One biased qubit and two modes with anisotropic and longitudinal coupling

With Pauli matrices X, Y, Z and untruncated oscillators a and b, in units of a's quantum,
H = 0.5X + 0.25Z + a†a + 0.5b†b + [(0.8X − 0.4iY)a† + h.c.] + 0.5Z(b + b†).
Bound the ground energy E from below, by sums of squares and by constraints on the ground state's moments.

Bounds are rounded outwards (lower ones down, upper ones up). Gaps and percentages come from the printed numbers, unless stated otherwise.

H is real. A Ritz state with up to 10 quanta gives E ≤ −1.27868772, which is S ≈ 0.720 below the uncoupled level at −0.559. Dropping the squares A†A with A = 0.8X − 0.4iY + a and 0.5A†A with A = Z + b leaves −1.3 + 0.5X − 0.39Z, so E ≥ −1.9342, a gap of 0.91 S.

Any other squares A†A may be dropped too, if what remains acts on the qubit alone. Letting A combine a, a†, b, b† and qubit operators of the same symmetry gives −1.5325, closing 61% of that gap. Further terms in A, the best pair first, with the runners-up in brackets:
iYa and iYa†: −1.3539, 89% closed (in their place, the pair with iYb would reach about −1.3539 and that with Xb −1.4357).
Za and Za†: −1.3054, 96% closed (in their place, the pair with Xa would reach about −1.3144 and that with Xb −1.3371).
Xb and Xb†: −1.2815, 99.6% closed (in their place, the pair with Xa would reach about −1.2842 and that with iYb −1.2844).

Pruned and rounded, such a certificate is H = R + Σ Qᵢⱼvᵢ†vⱼ, with Q positive semidefinite and given by its lower triangle:
v = (iY, a, a†, iYa, iYa†, Za, Za†, Xb, Xb†),
Q = [0.672; −0.2, 0.064; 0.2, −0.062, 0.064; −0.346, 0.107, −0.107, 0.187; 0.346, −0.107, 0.107, −0.185, 0.187; 0.4, −0.123, 0.123, −0.214, 0.214, 0.249; 0.4, −0.123, 0.123, −0.214, 0.214, 0.247, 0.249; −0.303, 0.067, −0.067, 0.115, −0.115, −0.133, −0.133, 0.411; −0.197, 0.067, −0.067, 0.115, −0.115, −0.133, −0.133, 0, 0.089].
Expanding reproduces H's terms with oscillators, for example:
Xa: 0.4 + 0.4 = 0.8
iYa: 0.2 + 0.2 = 0.4
Zb: 0.303 + 0.197 = 0.5
a†a: 0.064 + 0.064 + 0.187 + 0.187 + 0.249 + 0.249 = 1
b†b: 0.411 + 0.089 = 0.5
a: −0.346 + 0.346 = 0
a²: −0.062 − 0.185 + 0.247 = 0
Xa²: −0.214 + 0.214 = 0
Xa†a: −2·0.214 + 2·0.214 = 0
iYa²: 0.107 − 0.107 = 0
What remains is R = −1.261 + 0.072X + 0.004Z, whose lowest eigenvalue gives E ≥ −1.334. This short version closes 92% of the first gap.

Allowing every A that is linear in the oscillators is the same as minimizing ⟨H⟩ over moments of degree 2 with all ⟨A†A⟩ ≥ 0, and gives −1.2811. An eigenstate also has ⟨[H, O]⟩ = 0, which that optimum violates. Of the most violated cases, these four gain most, with shares from unrounded bounds:
[H, Xa] = −0.8 − 0.4Z − Xa + 0.5iYa + 0.8(Za² − Za†a) + i(Yab + Yb†a) has the mean 0.021. Imposed alone, it closes 7.2% of what is left.
[H, Xb] = 0.5iY − 0.5Xb + 0.5iYb + 0.8(Zab − Za†b) + i(Yb² + Yb†b) has the mean 0.0090. Imposed alone, it closes 2.2% of what is left.
[H, Za] = 0.4X − 0.8iY − iYa − Za − 0.8(Xa² − Xa†a) − 1.6i(Ya² + Ya†a) has the mean −0.013. Imposed alone, it closes 1.2% of what is left.
[H, iYb] = 0.5X + 0.5Xb − 0.5iYb − Zb − 1.6(Zab + Za†b) + Xb² + Xb†b has the mean −0.014. Imposed alone, it closes 1.1% of what is left.
A ground state has ⟨O†[H, O]⟩ ≥ 0 as well, since O cannot lower its energy. The cases that limit the fourth moments are
O = a²: ⟨1.6Xa†²a − 0.8iYa†²a + 2a†²a²⟩ ≤ 0.
O = ab: ⟨0.5Za†b†a + 0.8Xa†b†b − 0.4iYa†b†b + 1.5a†b†ab⟩ ≤ 0.
O = b²: ⟨Zb†²b + b†²b²⟩ ≤ 0.

In the table O runs over the products whose commutator fits the degree, and ⟨Oᵢ†[H, Oⱼ]⟩ is a positive matrix.
constraints | moments | lower bound | gap/S | time
degree 2: squares | 32 | −1.2811 | 0.0034 | 10 ms
and [H, O] | 32 | −1.2801 | 0.0020 | 10 ms
and O†[H, O] | 32 | −1.2801 | 0.0020 | 20 ms
degree 4: squares alone | 145 | −1.2811 | 0.0034 | 70 ms
and O†[H, O] for O = a², ab, b² | 145 | −1.27888 | 2.7e-4 | 40 ms
and [H, O] | 145 | −1.278776 | 1.2e-4 | 60 ms
and O†[H, O] | 145 | −1.27868809 | 5.1e-7 | 70 ms
Squares of degree 4 alone gain nothing, as their quartic terms cannot cancel. The solver's residuals are bounded with the ground state's ‖aᵏψ‖ ≤ 1.2ᵏ and ‖bᵏψ‖ ≤ 1, which follow from taking those powers for O. Maximizing ⟨H⟩ under the last row's constraints gives E ≤ −1.278660 with no trial state.

With ⟨H⟩ held below the Ritz bound, the sixth row encloses these moments of the equal mixture of ground states:
moment | first row's optimum (uncertified) | proved
⟨X⟩ | −0.884 | [−0.8951, −0.8944]
⟨Z⟩ | −0.111 | [−0.1144, −0.1138]
⟨Xa⟩ | −0.681 | [−0.6830, −0.6824]
⟨iYa⟩ | −0.094 | [−0.0946, −0.0940]
⟨Zb⟩ | −0.230 | [−0.2204, −0.2195]
⟨a²⟩ | 0.507 | [0.5081, 0.5087]
⟨a†a⟩ | 0.535 | [0.5390, 0.5398]
⟨b†b⟩ | 0.097 | [0.0907, 0.0916]